Contact forces on a line: energy bounds for AAAABC with masses 1 : 2 : 2

Particles on a continuous line, at zero total momentum, have H = Σpᵢ²/2mᵢ − Σgᵢⱼ δ(xᵢ − xⱼ), with ħ = 1, masses m_A = 1, m_B = 2 and m_C = 2, and couplings g_AA = 2, g_AB = 4, g_AC = −1 and g_BC = 4. Like particles are bosons. Bound the bottom E of the spectrum of AAAABC, and test its stability.

Bounds given as decimals are rounded outwards (lower ones down, upper ones up), and decimal values of ε down. Percentages come from the printed numbers.

Pairs. If the kinetic energy is shared out as Σaᵢⱼpᵢⱼ², with pᵢⱼ conjugate to xᵢ − xⱼ, each attractive pair contributes at least −g²/4a. With μ the reduced mass, the naive a = 1/(10μ) drops the pairs' overall motion, and Hall and Post's a = (mᵢ + mⱼ)/(2μΣm) does not. Their optimized version also mixes spectators' momenta into each pᵢⱼ (particles are numbered alphabetically). Percentages are gaps to the best upper bound, relative to its size.
The attractive pairs AA, AB and BC get a = (1/5, 3/20, 1/10) and E ≥ 6 × (−5) + 4 × (−80/3) − 40 = −530/3 (258%), or a = (1/4, 9/32, 1/4) and E ≥ 6 × (−4) + 4 × (−128/9) − 16 = −872/9 (96%). With p₁₂ = (p₁ − p₂)/2, p₁₅ = (p₁ − p₅)/2 − (17/72)(p₂ + p₃ + p₄) − (43/144)p₆ and p₅₆ = (p₅ − p₆)/2 + (20/69)(p₁ + p₂ + p₃ + p₄), the shares can be a = (0.2595, 0.4437, 0.4279), rounded down, and E ≥ −68.53 (39%).

Orderings. Cut space into the orderings of the particles, and split each contact's g into shares y and y′ for the two orderings that meet there. In one ordering, give the particles numbers u that step up by y from left to right. Completing the squares |∂ᵢΨ + 2mᵢuᵢΨ|², with Σmu shifted to 0, absorbs those shares and leaves the energy ε = −2[Σmu² − (Σmu)²/Σm], so E ≥ min ε. One choice is y = g/2. Another is Barta's, 2mᵢuᵢ = −∂ᵢ ln ψ for ψ = exp(−Σκᵢⱼ|xᵢ − xⱼ|) with κ = μg, and then ε is ψ's local energy. Mirror images are counted together.
Here κ = 1 (AA), 8/3 (AB), −2/3 (AC) and 4 (BC).
ordering | ε for y = g/2 | 2mu from ψ | its ε
AAAABC | −99 | −5, −3, −1, 1, 20/3, 4/3 | −266/9
AAAACB | −34 | −5, −3, −1, 1, −20/3, 44/3 | −746/9
AAABAC | −71 | −5, −3, −1, 4/3, 19/3, 4/3 | −346/9
AAABCA | −1207/16 | −5, −3, −1, 4/3, 8/3, 5 | −290/9
AAACAB | −59/4 | −5, −3, −1, −16/3, −1/3, 44/3 | −706/9
AAACBA | −687/16 | −5, −3, −1, −16/3, 28/3, 5 | −530/9
AABAAC | −283/4 | −5, −3, −4, 13/3, 19/3, 4/3 | −458/9
AABACA | −179/4 | −5, −3, −4, 13/3, 8/3, 5 | −134/3
AABCAA | −227/4 | −5, −3, −4, 4, 3, 5 | −42
AACAAB | −83/4 | −5, −3, −4, −7/3, −1/3, 44/3 | −698/9
AACABA | −26 | −5, −3, −4, −7/3, 28/3, 5 | −58
ABAAAC | −66 | −5, −28/3, 7/3, 13/3, 19/3, 4/3 | −602/9
ABAACA | −42 | −5, −28/3, 7/3, 13/3, 8/3, 5 | −182/3
ACAAAB | −139/4 | −5, −8/3, −13/3, −7/3, −1/3, 44/3 | −722/9
BAAAAC | −227/4 | −44/3, 1/3, 7/3, 13/3, 19/3, 4/3 | −778/9
Halving is limited by AAAABC, where u = (0, 1, 2, 3, 5, 7) and E ≥ −2[162 − 30²/8] = −99 (100%). Barta's choice is limited by BAAAAC, and gives E ≥ −778/9 (75%).

Best shares. Maximizing min ε, with y + y′ ≥ g at each contact, is a convex problem, whose solution is rounded here. The last column compares its multipliers with the orderings' probabilities in the best one-term trial state, each rounded so that they add up to 1.
ordering | y | ε | probability
AAAABC | 1, 1, 1, 1.77, −0.16 | −50.76 | 0.098 / 0.133
AAAACB | 1, 1, 1, −2.35, 4.16 | −50.67 | 0.055 / 0.025
AAABAC | 1, 1, 1.86, 2.23, −2.65 | −50.81 | 0.154 / 0.166
AAABCA | 1, 1, 1.07, 1.16, 1.65 | −50.60 | 0.050 / 0.068
AAACAB | 1, 1, −0.92, 1.35, 2.64 | −50.71 | 0.023 / 0.020
AAACBA | 1, 1, −0.77, 2.84, 1.36 | −50.75 | 0.043 / 0.042
AABAAC | 1, 1.76, 2.14, 1, −2.57 | −50.71 | 0.165 / 0.152
AABACA | 1, 1.25, 2.93, −1.42, 1.57 | −50.87 | 0.046 / 0.062
AABCAA | 1, 1.07, 2, 0.42, 1 | −50.75 | 0.045 / 0.055
AACAAB | 1, 0.36, −0.08, 1, 2.82 | −50.73 | 0.017 / 0.018
AACABA | 1, 0.41, −0.23, 2.93, 1.18 | −50.62 | 0.033 / 0.038
ABAAAC | 1.61, 2.24, 1, 1, −2.53 | −50.64 | 0.139 / 0.107
ABAACA | 1.25, 2.75, 1, −1.41, 1.53 | −50.63 | 0.035 / 0.044
ACAAAB | 1.49, −1.36, 1, 1, 2.75 | −50.76 | 0.018 / 0.020
BAAAAC | 2.39, 1, 1, 1, −2.49 | −50.64 | 0.079 / 0.050
So E ≥ −50.87, and with six decimals in y, E ≥ −50.71 (2.6%, 0.1 s).

Upper bounds. The state exp(−Σ c × gap between neighbours) is continuous if each rate c depends only on the two groups that the gap separates, and an ordering then has weight Π1/c, as does its mirror image.
Barta's ψ has c = 5 (A|AAABC), 44/3 (B|AAAAC), 4/3 (C|AAAAB), 8 (AA|AABC), 43/3 (AB|AAAC), 23/3 (AC|AAAB), 8 (BC|AAAA), 9 (AAA|ABC) and 12 (AAB|AAC), and the weighted mean of its ε gives E ≤ −46.48. Rates (5.6, 12, 2.3, 9.1, 13, 8, 10, 11, 12) give −48.58, and a sum of six such terms gives −49.41 (8.1 s).

Result. The same method bounds the fragments, whose energies are the break-up thresholds. For the whole cluster, −50.71 ≤ E ≤ −49.41. The thresholds obey E(AAAAB) ≥ −48.25, E(AAABC) ≥ −32.64, E(AAAB) + E(AC) ≥ −28.46 and E(AABC) + E(AA) ≥ −21.32, and the rest are no lower than the last, so AAAABC is stable by at least 1.1.